18 spin-polarized electrons on Haldane's sphere at 2l = 46 with V₁ repulsion

N = 18 spin-polarized electrons share the 47 orbitals of one Landau level on a sphere, a finite shell with l = 23. That is one flux quantum below the value 2l = (5/2) N + 2 of the conjugate Read–Rezayi ν = 2/5 state. With n_m the number of pairs of angular momentum 2l − m (m odd), and Haldane's pseudopotentials V_m as coefficients,
H = n₁.
Bound the ground-state energy E.

Bounds are rounded outwards (lower ones down, upper ones up). Gaps come from the printed numbers.

The 23 numbers n_m ≥ 0 sum to 153. Spread evenly over the pair states they give 12.88, the mean energy of all 4.6×10¹² states. The occupations 10000011111000000000111111000000000011111000001 of the L_z orbitals give E ≤ 5.86. An unrestricted determinant (0.6 s) gives E ≤ 4.41. Gaps to the best upper bound are given as shares of the 8.47 gained below that mean.

Minimizing ⟨H⟩ over mean n_m, under conditions that every state obeys, bounds E from below. The rank-k density multipole has the square G_k = 18 + 2 Σ R_k(m) n_m ≥ 0, where the 6j symbol in R_k(m) = 47(−1)^m{23 23 46−m; 23 23 k} makes it a polynomial in x = (46 − m)(47 − m)/1104 − 1: R₁ = x, R₂ = (1104 x² + x − 368)/735.
The G_k with k ≤ 28 leave the bound at the trivial 0. So does the full linear program, which leaves a gap of 52%.

For cubic O, O†O + OO† has no three-body part, so it constrains the n_m too. Its positivity for O = a†a†a† (T1: 65 blocks up to 8×8, 0.3 s) leaves the bound as it is. Adding O = a†a†a (T2: 69 blocks up to 23×23, 0.7 s) leaves the bound as it is. In all, 0.00 ≤ E ≤ 4.41. The lower bound doesn't even rule out a zero-energy state.

The mean n_m for m ≤ 19 at each optimum, and the structure factor from all the unrounded n_m (uncertified):
m | x | spread evenly | linear program | best trial
1 | 0.88 | 12.88 | 0 | 4.41
3 | 0.71 | 12.31 | 22.67 | 15.61
5 | 0.56 | 11.75 | 14.86 | 16.12
7 | 0.41 | 11.18 | 0 | 9.97
9 | 0.27 | 10.62 | 13.00 | 7.62
11 | 0.14 | 10.05 | 28.25 | 9.11
13 | 0.02 | 9.48 | 0 | 11.12
15 | −0.10 | 8.92 | 0.18 | 11.43
17 | −0.21 | 8.35 | 17.20 | 10.04
19 | −0.32 | 7.78 | 2.22 | 8.06
G_k/18 for k = 1, …, 12, linear program: 0, 0, 0, 0, 0.55, 1.21, 0, 2.31, 2.12, 1.72, 0.67, 0.
Best trial: 0.04, 0.12, 0.23, 0.35, 0.47, 0.60, 1.56, 1.42, 0.91, 0.85, 0.83, 0.82.

Adding ⟨H⟩ ≤ 4.41 and extremizing each quantity proves that every ground state has 9.29 ≤ ⟨n₃⟩ ≤ 26.54, 1.99 ≤ ⟨G₇⟩ ≤ 54.15 and G₁ ≤ 25.1. As L(L + 1) = 552 G₁, its angular momentum is L ≤ 117, out of a possible 261.